Is the CCSD density matrix that of any state? Dinitrogen tetroxide (N₂O₄) with N1–O1 at 1.7 Å, (8e, 8o)

The model geometry is planar D2h, with these bond lengths in Å: N1–O1, N1–O2, N2–O3, N2–O4 1.18; N1–N2 1.71. Angle: O1–N1–N2 112°. From there N1–O1 is set to 1.7 Å, the pieces moving rigidly. H is the Coulomb Hamiltonian of 8 electrons in the 8 natural orbitals of a ¹A′ CASSCF/6-31G solution, with 19 inner orbitals (17 a′, 2 a″) kept full. This finite model is defined by its integrals in double precision, and its lower bounds say nothing about the continuum.

Orbitals (Cs labels; main atomic weights):
1 (a′): σ(N1–O2); O2 2p 54%, N1 2p 28%
2 (a′): σ(N1–O1); O1 2p 44%, N1 2p 29%
3 (a″): nonbonding π; O4 2p 51%, O3 2p 48%
4 (a″): mixed π; O1 2p 68%, O2 2p 21%
5 (a″): π*(N1–O1, N1–O2); N1 2p 35%, O1 2p 30%, O2 2p 28%
6 (a′): σ*(N1–O1); O1 2p 54%, N1 2p 20%
7 (a″): π*(N2–O3, N2–O4); N2 2p 38%, O4 2p 28%, O3 2p 26%
8 (a′): σ*(N1–O2); N1 2p 39%, O2 2p 30%

The determinant Φ with occupations |22220000⟩ lies at −407.6050 hartree. E is H's lowest singlet eigenvalue, in millihartree (mEh) from there, and −E will be called the correlation energy. Which positivity conditions do the CCSD moments break, and does that take the CCSD energy below E?

Energy bounds are rounded outwards (lower ones down, upper ones up), and the Hartree–Fock, MP2, CCSD and CCSD(T) energies towards E. The bounds' gaps, and the percentages that follow, come from the printed numbers.

⟨H⟩ is linear in the one- and two-electron density matrices (the moments), so its minimum under conditions that every state obeys is a lower bound, here certified in interval arithmetic. The minimizing moments are called the optimum. With annihilators a, occupations n = a†a and their total N, ⟨B†B⟩ ≥ 0 for any linear combination B of monomials aa (D), a†a† (Q) or a†a (G). For aaa (T1) or a†aa (T2), the three-electron terms cancel in ⟨B†B + BB†⟩ ≥ 0. The moments are spin-invariant, and obey the sum rules ⟨X(N − 8)⟩ = ⟨XS_z⟩ = 0 for X = 1 or a†a.

Full CI (900 ¹A′ functions) gives a state Ψ with the leading weights |22220000⟩ 0.733, |22202000⟩ 0.089, |22020020⟩ 0.051, |21211100⟩ 0.041, |20220200⟩ 0.024, |20202200⟩ 0.013. Ψ proves E ≤ −255.203 and is numerically exact, so a lower bound's gap to that is its own slack. MP2, CCSD (iterated from the CISD amplitudes) and CCSD(T) are floating-point values for the same H, on the restricted Hartree–Fock solution that Φ relaxes to. Its HOMO–LUMO gap is 0.47 hartree. In mEh from Φ, it lies at −67.684, MP2 at −145.531, CCSD at −237.941 and CCSD(T) at −254.477. Counted from Hartree–Fock, as is usual, the correlation energy would be only 187.519 mEh, and the shares of −E below would be 1.4 times as large.

The CCSD moments are symmetrized matrix elements between its left (Λ) and right states. They obey the sum rules and give its energy, but since the two states differ, squares need not be positive. Like the optima, they are uncertified. In this selection, n with no arrow counts both spins, and S is an orbital's spin.
rounded mean of | Ψ | CCSD | DQG+T1+T2 | DQG
n₁ | 1.983 | 1.984 | 1.982 | 1.977
n₂ | 1.857 | 1.892 | 1.852 | 1.848
n₃ | 1.851 | 1.851 | 1.850 | 1.848
n₄ | 1.704 | 1.856 | 1.706 | 1.709
n₅ | 0.298 | 0.146 | 0.297 | 0.292
n₆ | 0.147 | 0.115 | 0.152 | 0.160
n₇ | 0.144 | 0.141 | 0.144 | 0.146
n₈ | 0.016 | 0.015 | 0.016 | 0.019
a†₅↑a†₅↓a₄↓a₄↑ | −0.296 | −0.184 | −0.293 | −0.308
a†₇↑a†₇↓a₃↓a₃↑ | −0.245 | −0.244 | −0.245 | −0.246
a†₆↑a†₆↓a₂↓a₂↑ | −0.183 | −0.132 | −0.188 | −0.203
S₂·S₄ | −0.026 | −0.034 | −0.028 | −0.030
S₅·S₆ | −0.026 | −0.033 | −0.027 | −0.027

An eigenvalue is the least value of a condition's mean square over B with coefficients of norm 1. For the CCSD moments:
condition | eigenvalue | its operator B
D | −0.0083 | 0.62 a₆↑a₄↑ − 0.56 a₅↑a₂↑ − 0.53 a₆↑a₅↑ − 0.13 a₇↑a₂↑ + …
Q | −0.0084 | 0.62 a†₂↑a†₅↑ − 0.57 a†₄↑a†₆↑ + 0.53 a†₂↑a†₄↑ + …
G | −0.024 | 0.48 a†₄↑a₅↑ + 0.48 a†₄↓a₅↓ + 0.47 a†₂↑a₆↑ + 0.47 a†₂↓a₆↓ − 0.11 n₇↑ + …
T1 | −0.011 | 0.60 a₅↓a₅↑a₂↑ − 0.39 a₅↓a₄↑a₂↑ − 0.38 a₆↑a₄↓a₄↑ − 0.35 a₆↑a₅↑a₄↓ + 0.28 a₆↑a₅↓a₄↑ + …
T2 | −0.034 | 0.44 a†₂↓a₆↓a₄↑ − 0.41 n₅↑a₄↑ + 0.36 a†₂↑a₆↑a₄↑ + 0.30 a†₄↓a₅↓a₄↑ − 0.26 n₄↑a₅↑ + …

CCSD violates D, for example on orbitals 4 [mixed π] and 5 [π*(N1–O1, N1–O2)]. Take B₁ = a₄↓a₄↑ and B₂ = a₅↓a₅↑.
rounded mean of | Ψ | CCSD
B₁†B₁ = n₄↑n₄↓ | 0.8269 | 0.8931
B₂†B₂ = n₅↑n₅↓ | 0.1191 | 0.0333
B₁†B₂ = a†₄↑a†₄↓a₅↓a₅↑ | −0.2957 | −0.1844
In the last column the cross term's size exceeds the Cauchy–Schwarz limit √(0.8931×0.0333) = 0.1725. For B = B₁ + 4B₂, ⟨B†B⟩ = 0.8931 + 16×0.0333 − 8×0.1844 = −0.0493, against 0.3669 in Ψ.

CCSD violates Q, for example on orbitals 2 [σ(N1–O1)], 4 [mixed π], 5 [π*(N1–O1, N1–O2)] and 6 [σ*(N1–O1)]. Take B₁ = a†₄↑a†₆↑ and B₂ = a†₂↑a†₅↑.
rounded mean of | Ψ | CCSD
B₁†B₁ = (1−n₄↑)(1−n₆↑) = 1 − n₄↑ − n₆↑ + n₄↑n₆↑ | 0.119 | 0.056
B₂†B₂ = (1−n₂↑)(1−n₅↑) = 1 − n₂↑ − n₅↑ + n₂↑n₅↑ | 0.044 | 0.041
B₁†B₂ = a₆↑a₄↑a†₂↑a†₅↑ = a†₂↑a†₅↑a₆↑a₄↑ | 0.056 | 0.053
In the last column the cross term's size exceeds the Cauchy–Schwarz limit √(0.056×0.041) = 0.048. For B = B₁ − B₂, ⟨B†B⟩ = 0.056 + 0.041 − 2×0.053 = −0.009, against 0.051 in Ψ.

CCSD violates G, for example on orbitals 2 [σ(N1–O1)], 4 [mixed π], 5 [π*(N1–O1, N1–O2)] and 6 [σ*(N1–O1)]. Take B₁ = a†₆↑a₂↓, B₂ = a†₅↑a₄↓ and B₃ = a†₄↑a₅↓.
rounded mean of | Ψ | CCSD
B₁†B₁ = n₂↓(1−n₆↑) = n₂↓ − n₂↓n₆↑ | 0.904 | 0.911
B₂†B₂ = n₄↓(1−n₅↑) = n₄↓ − n₄↓n₅↑ | 0.828 | 0.892
B₃†B₃ = (1−n₄↑)n₅↓ = n₅↓ − n₄↑n₅↓ | 0.125 | 0.037
B₁†B₂ = a†₂↓a₆↑a†₅↑a₄↓ = −a†₂↓a†₅↑a₆↑a₄↓ | −0.034 | −0.021
B₁†B₃ = a†₂↓a₆↑a†₄↑a₅↓ = −a†₂↓a†₄↑a₆↑a₅↓ | −0.072 | −0.068
B₂†B₃ = a†₄↓a₅↑a†₄↑a₅↓ = −a†₄↑a†₄↓a₅↓a₅↑ | 0.296 | 0.184
For B = B₁ − 2B₂ + 9B₃, the last column gives ⟨B†B⟩ = 0.911 + 4×0.892 + 81×0.037 + 4×0.021 − 18×0.068 − 36×0.184 = −0.288, against 2.525 in Ψ.

CCSD violates T1, for example on orbitals 2 [σ(N1–O1)], 4 [mixed π], 5 [π*(N1–O1, N1–O2)], 6 [σ*(N1–O1)] and 7 [π*(N2–O3, N2–O4)]. Take B₁ = a₇↑a₆↑a₄↑ and B₂ = a₇↑a₅↑a₂↑ (braces are anticommutators).
rounded mean of | Ψ | CCSD
{B₁†, B₁} = n₄↑n₆↑n₇↑ + (1−n₄↑)(1−n₆↑)(1−n₇↑) = 1 − n₄↑ − n₆↑ − n₇↑ + n₄↑n₆↑ + n₄↑n₇↑ + n₆↑n₇↑ | 0.112 | 0.058
{B₂†, B₂} = n₂↑n₅↑n₇↑ + (1−n₂↑)(1−n₅↑)(1−n₇↑) | 0.049 | 0.038
{B₁†, B₂} = [n₇↑ + (1−n₇↑)]a†₄↑a†₆↑a₅↑a₂↑ = a†₄↑a†₆↑a₅↑a₂↑ | 0.056 | 0.053
In the last column the cross term's size exceeds the Cauchy–Schwarz limit √(0.058×0.038) = 0.047. For B = B₁ − B₂, ⟨B†B + BB†⟩ = 0.058 + 0.038 − 2×0.053 = −0.010, against 0.049 in Ψ.

CCSD violates T2, for example on orbitals 2 [σ(N1–O1)], 4 [mixed π], 5 [π*(N1–O1, N1–O2)] and 6 [σ*(N1–O1)]. Take B₁ = a†₅↓a₆↑a₄↑ and B₂ = a†₄↓a₄↑a₂↑.
rounded mean of | Ψ | CCSD
{B₁†, B₁} = n₄↑(1−n₅↓)n₆↑ + (1−n₄↑)n₅↓(1−n₆↑) = n₅↓ − n₄↑n₅↓ + n₄↑n₆↑ − n₅↓n₆↑ | 0.130 | 0.049
{B₂†, B₂} = n₂↑n₄↑(1−n₄↓) + (1−n₂↑)(1−n₄↑)n₄↓ | 0.008 | 0.012
{B₁†, B₂} = −[n₄↑ + (1−n₄↑)]a†₄↓a†₆↑a₅↓a₂↑ = −a†₄↓a†₆↑a₅↓a₂↑ | −0.022 | −0.032
In the last column the cross term's size exceeds the Cauchy–Schwarz limit √(0.049×0.012) = 0.024. For B = B₁ + 2B₂, ⟨B†B + BB†⟩ = 0.049 + 4×0.012 − 4×0.032 = −0.031, against 0.074 in Ψ.

The lower bounds L are:
conditions | L | gap over −E | seconds
DQ | −1142.122 | 348% | 0.5
DQG | −271.004 | 6.2% | 0.7
DQG+T1 | −261.478 | 2.5% | 1.4
DQG+T1+T2 | −257.088 | 0.74% | 8.4
Each comes with an identity ⟨H⟩ − L = a sum of squares, which holds for any moments that obey the sum rules. Split by condition, the certificates found give, in mEh:
certificate | moments | D | Q | G | T1 | T2 | rounding | ⟨H⟩ − L
DQ | Ψ | 452.554 | 434.364 | – | – | – | 0.001 | 886.919
DQ | CCSD | 479.928 | 424.253 | – | – | – | 0.000 | 904.181
DQG | Ψ | 1.680 | 2.220 | 11.899 | – | – | 0.002 | 15.801
DQG | CCSD | 2.100 | 3.863 | 27.099 | – | – | 0.001 | 33.063
DQG+T1 | Ψ | 1.180 | 0.361 | 2.719 | 2.014 | – | 0.001 | 6.275
DQG+T1 | CCSD | 2.357 | 1.037 | 17.058 | 3.085 | – | 0.000 | 23.537
DQG+T1+T2 | Ψ | 0.099 | 0.023 | 0.818 | 0.049 | 0.895 | 0.001 | 1.885
DQG+T1+T2 | CCSD | 1.191 | 0.223 | 7.321 | 0.285 | 10.127 | 0.000 | 19.147

CCSD is at least 17.262 mEh above E (about 6.8% of −E), although no state has its moments. CCSD(T) is at least 0.726 mEh above E (about 0.28% of −E). MP2 is at least 109.672 mEh above E (about 43% of −E).